From density inequalities to an energy bound: Sb³³⁺

Sb³³⁺ (argon-like antimony) has 18 electrons and a fixed nucleus, with H = Σᵢ(−½∇ᵢ² − 51/rᵢ) + W (continuum, nonrelativistic, atomic units), where W sums 1/rᵢⱼ over 153 pairs. A state with density ρ has kinetic energy T ≥ K∫ρ^(5/3) with K = 2.235 (Lieb–Thirring, with Frank, Hundertmark, Jex and Nam's constant), and ⟨W⟩ ≥ D(ρ) − C∫ρ^(4/3) with C = 1.68 (Lieb–Oxford), where D is the Hartree energy. Use them to bound Sb³³⁺'s lowest energy E.

Bounds are rounded outwards (lower ones down, upper ones up). Gaps and percentages come from the printed numbers.

The Hartree–Fock determinant [Ne] 3s² 3p⁶ ¹S gives E ≤ −5497. It has T = 5497 against K∫ρ^(5/3) = 3992, and a repulsion 108 below its Hartree energy against the allowance C∫ρ^(4/3) = 229 (ρ spherically averaged). So Lieb–Thirring gives away 1505, or 27% of T, and Lieb–Oxford 121.

Without W, Lieb–Thirring gives E ≥ −1.471 × 51² × 18^(1/3) ≥ −10028, where the exact shells give −51²(2/2 + 8/8 + 8/18) ≥ −6358. To keep W, use D(ρ) ≥ ∫Vρ − D(σ), which drops D(ρ − σ) ≥ 0. Here σ is a sum of Gaussians of charges q and radii a, with the potential V = Σq erf(r/a)/r. Then E ≥ 18μ − D(σ) + ∫min[Kρ^(5/3) − Cρ^(4/3) − (51/r − V + μ)ρ], minimized over ρ at each point. With (q, a) = (0.19, 0.0035), (1.2, 0.017), (4.6, 0.052), (12.1, 0.14) and μ = −99, E ≥ −8962. That is still 2604 below the bare shells.

Instead, apply Lieb–Thirring only to a share ε of T, just to tame the concave term, and keep the rest exact. As f(ρ) = εKρ^(5/3) − Cρ^(4/3) ≥ −C²ρ/(4εK), that costs about εT + 18C²/(4εK) = 5497ε + 5.68/ε, which suggests ε ≈ 0.032. The full bound is best at ε = 0.031, which leaves 18 electrons in h = −0.4845∇² − 51/r + V − C²/(0.124K), a shift of about 10.2. Then (q, a) = (1.3, 0.017), (6.6, 0.074), (10.1, 0.24) gives D(σ) ≤ 932.65 (the unrounded sum of self-energies near 39.7, 235, 170 and cross terms near 128, 61.6, 299) and, per electron, the lower bounds 1s² −1160.43, 2s² −230.51, 2p⁶ −220.20, 3s² −91.62, 3p⁶ −87.89, so E ≥ −4813.66 − 932.65 ≥ −5747.

A better line under f is a tangent to its convex envelope g, taken at the local value of σ: f(ρ) ≥ g(σ) + g′(σ)(ρ − σ). For ε = 0.042, g = f above ρ = (C/(2εK))³ = 717, where the determinant has about 5.7 electrons. Now h = −0.479∇² − 51/r + V + g′(σ), with (q, a) = (0.19, 0.0092), (1.3, 0.021), (6.5, 0.076), (10, 0.24). The tables give its terms at a few radii (adding V's parts as rounded), and then its filled levels beside the unscreened ones.

r | σ | V | g′(σ)
0.02 | 13200 | 9 + 53 + 94 + 47 = 203 | 34.4
0.05 | 1940 | 4 + 26 + 84 + 46 = 160 | −3.60
0.1 | 580 | 2 + 13 + 61 + 44 = 120 | −7.52
0.2 | 67.5 | 0.9 + 6.5 + 32.5 + 38.1 = 78.0 | −7.52
0.5 | 1.69 | 0.4 + 2.6 + 13.0 + 19.9 = 35.9 | −7.52

subshell | electrons | −51²/(1.916n²) | determinant's orbital energy | level ≥
1s | 2 | −1358 | −1149 | −1133.54
2s | 2 | −339 | −226 | −227.55
2p | 6 | −339 | −216 | −218.89
3s | 2 | −151 | −84.4 | −89.29
3p | 6 | −151 | −80.2 | −85.92

With D(σ) ≤ 934.13 (the unrounded sum of self-energies near 1.57, 32.1, 222, 166 and cross terms near 12.2, 18.2, 8.93, 121, 60.9, 291) and ∫[σg′(σ) − g(σ)] ≤ 51.63, E ≥ −4729.62 − 934.13 − 51.63 ≥ −5716. Other shares, with σ refitted, give:

ε | constant shift: E ≥ | tangent: E ≥ | gain
0.01 | −6014 | −6014 | none
0.02 | −5785 | −5780 | 5
0.08 | −5931 | −5752 | 179
0.2 | −6767 | −5952 | 815

Evaluating each step in the determinant splits the gap (uncertified):

step | constant, ε = 0.031 | tangent, ε = 0.042
Lieb–Oxford | 121.0 | 121.0
Lieb–Thirring on εT | 46.7 | 63.2
replacing f by a line | 78.3 | 31.4
D(ρ − σ) | 0.4 | 0.3
the rest (orbital relaxation, mesh and rounding) | 3.6 | 3.1

The pointwise, constant and tangent bounds miss the determinant by 63%, 4.5% and 4.0% of its energy. In the last, Lieb–Oxford causes 55% of the gap. The bound −5716 closes 75% of the bare shells' gap. Onsager's smearing, which needs no share of T, gives the best bound, E ≥ −5594. The pointwise, constant and tangent bounds took 0.6, 0.7 and 3 seconds, but the constant one started from the σ of Onsager's bound, which took 2.